Building a superpotential for the cut-off Coulomb potential, one function at a time

In the continuum in three dimensions, H = −½∇² + V(r) in atomic units, with V(r) = −1/(r + 1). Bound the lowest level E with ℓ = 0 and with ℓ = 1 by factorizing H. Errors are relative to the binding energy.

Bounds are rounded outwards (lower ones down, upper ones up). Errors come from the printed numbers, unless stated otherwise.

For ℓ = 0 and any φ(r), let A = d/dr − 1/r + φ. On reduced radial functions H = ½A†A + L, where L = V + ½(φ′ + 2φ/r − φ²), so E ≥ inf L (Barta), as A†A ≥ 0. If the solution of Au = 0 has a finite norm and energy, it gives the upper bound ⟨L⟩. Maximizing inf L is a convex problem. Of 27 candidate terms, each step adds the one that does best and can be rounded and proved in interval arithmetic, with near ties going to the shorter formula. A few of the others, picked by rank, are compared with it, using unrounded and uncertified optima. The tables give each step's bounds, L at a few radii, and the time to round and prove the lower bound. Errors are measured from the middle of the node count's interval.

1. Alone, r/√(1 + r²) leaves an error of 12%. Using a constant instead would make it 1.4 times as large, and using r e^(−0.5r) instead would make it 2.1 times as large. With φ = 0.533r/√(1 + r²), L = 0.7995/√(1 + r²) − 1/(1 + r) − 0.1420445r²/(1 + r²) − 0.2665r²/(1 + r²)^(3/2) ≥ −0.202, tightest at r ≈ 0 and 3.4. Here u = r exp(−0.533√(1 + r²)).
2. Adding 1/r removes 32% of the error. That gain would be 99% as large with 1/√r, 90% with r e^(−r²) and 30% with r/√(4 + r²). With φ = 0.46r/√(1 + r²) + 0.0007/r, L = 0.000349755/r² + 0.689678/√(1 + r²) − 1/(1 + r) − 0.1058r²/(1 + r²) − 0.23r²/(1 + r²)^(3/2) ≥ −0.195, tightest at r ≈ 2.5. Here u = r^(0.9993) exp(−0.46√(1 + r²)).
3. Adding r/√(25 + r²) removes 88% of the error. That gain would be 97% as large with r e^(−0.1r), 73% with e^(−0.2r) and 2.5% with a constant. With φ = 0.34r/√(1 + r²) + 0.01/r + 0.226r/√(25 + r²), L = 0.00495/r² + 0.5066/√(1 + r²) − 1/(1 + r) + 0.33674/√(25 + r²) − 0.0578r²/(1 + r²) − 0.07684r²/√(25 + 26r² + r⁴) − 0.025538r²/(25 + r²) − 0.17r²/(1 + r²)^(3/2) − 0.113r²/(25 + r²)^(3/2) ≥ −0.1821, tightest at r ≈ 2.2.
4. Adding r e^(−0.5r) removes 58% of the error. That gain would be 91% as large with r/√(4 + r²). With φ = 0.26r/√(1 + r²) + 0.02/r + 0.302r/√(25 + r²) + 0.048r e^(−0.5r), φ′ = 0.26/(1 + r²)^(3/2) − 0.02/r² + 7.55/(25 + r²)^(3/2) + 0.024(2 − r)e^(−0.5r) and L ≥ −0.18109, tightest at r ≈ 2.0 and 4.7.
5. Adding e^(−0.5r) removes 44% of the error. That gain would be 94% as large with a constant. The term 1/r drops out. With φ = 0.2r/√(1 + r²) + 0.368r/√(25 + r²) + 0.074r e^(−0.5r) + 0.048e^(−0.5r), φ′ = 0.2/(1 + r²)^(3/2) + 9.2/(25 + r²)^(3/2) + 0.037(2 − r)e^(−0.5r) − 0.024e^(−0.5r) and L ≥ −0.18077, tightest at r ≈ 1.7 and 4.4.

A validated node count gives −0.18036706 < E < −0.18036705.
step | lower | error | upper | error | L(0.4) | L(1.6) | L(3) | L(5) | L(9) | time
1 | −0.202 | 12% | −0.1778 | 1.4% | −0.026 | −0.165 | −0.201 | −0.197 | −0.181 | 20 ms
2 | −0.195 | 8.1% | −0.17979 | 0.32% | −0.116 | −0.183 | −0.193 | −0.176 | −0.153 | 30 ms
3 | −0.1821 | 0.96% | −0.180352 | 0.0083% | −0.1782 | −0.1806 | −0.1813 | −0.1812 | −0.1816 | 60 ms
4 | −0.18109 | 0.40% | −0.180351 | 0.0089% | −0.17856 | −0.18084 | −0.18086 | −0.18105 | −0.17874 | 90 ms
5 | −0.18077 | 0.22% | −0.1803654 | 0.00092% | −0.17946 | −0.18073 | −0.18050 | −0.18068 | −0.17811 | 0.1 s

Refitting without one term multiplies the final unrounded error by 6.6 (r/√(1 + r²)), 20 (r/√(25 + r²)), 5.1 (r e^(−0.5r)) and 45 (e^(−0.5r)). At step 4 the dual optimum (uncertified), the lowest-energy distribution that these terms can't rule out, puts probabilities 0.043, 0.462 and 0.495 at r ≈ 0.495, 1.92 and 4.66. Its ⟨r⟩ ≈ 3.22 and ⟨V⟩ ≈ −0.274 compare with the true 3.28 and −0.273.

For ℓ = 1, L = V + ½(φ′ + 4φ/r − φ²).

1. Alone, a constant leaves an error of 6.0%. Using 1/(20 + r) instead would make it 2.4 times as large, and using e^(−0.05r) instead would make it 2.8 times as large. With φ = 0.36, L = 0.72/r − 0.0648 − 1/(1 + r) ≥ −0.0878, tightest at r ≈ 5.6. Here u = r² exp(−0.36r).
2. Adding r/√(25 + r²) removes 91% of the error. That gain would be 95% as large with 1/(2 + r). With φ = 0.22 + 0.1631r/√(25 + r²), L = 0.44/r − 0.0242 − 1/(1 + r) + 0.40775/√(25 + r²) − 0.035882r/√(25 + r²) − 0.013300805r²/(25 + r²) − 0.08155r²/(25 + r²)^(3/2) ≥ −0.08331, tightest at r ≈ 3.1 and 8.4. Here u = r² exp(−0.22r − 0.1631√(25 + r²)).
3. Adding 1/(2 + r) removes 36% of the error. That gain would be 90% as large with r e^(−0.5r). With φ = 0.35 + 0.054r/√(25 + r²) − 0.371/(2 + r), L = 0.7/r − 0.06125 − 1/(1 + r) + 0.135/√(25 + r²) − 0.0189r/√(25 + r²) − 0.742/(r(2 + r)) + 0.12985/(2 + r) − 0.001458r²/(25 + r²) + 0.020034r/((2 + r)√(25 + r²)) + 0.1166795/(2 + r)² − 0.027r²/(25 + r²)^(3/2) ≥ −0.08315, tightest at r ≈ 3.8 and 11.

A validated node count gives −0.08286243 < E < −0.08286242.
step | lower | error | upper | error | L(2) | L(4.1) | L(6.7) | L(10) | L(20) | time
1 | −0.0878 | 6.0% | −0.08231 | 0.67% | −0.0381 | −0.0853 | −0.0872 | −0.0837 | −0.0764 | 5 ms
2 | −0.08331 | 0.54% | −0.082850 | 0.015% | −0.07907 | −0.08307 | −0.08319 | −0.08321 | −0.08109 | 20 ms
3 | −0.08315 | 0.35% | −0.0828536 | 0.011% | −0.07856 | −0.08313 | −0.08307 | −0.08315 | −0.08292 | 40 ms

At step 3 the dual optimum (uncertified), the lowest-energy distribution that these terms can't rule out, puts probabilities 0.47 and 0.53 at r ≈ 3.84 and 10.5. Its ⟨r⟩ ≈ 7.37 and ⟨V⟩ ≈ −0.143 compare with the true 7.09 and −0.142.

These factorizations alone put the excitation energy between 0.09721 and 0.09792.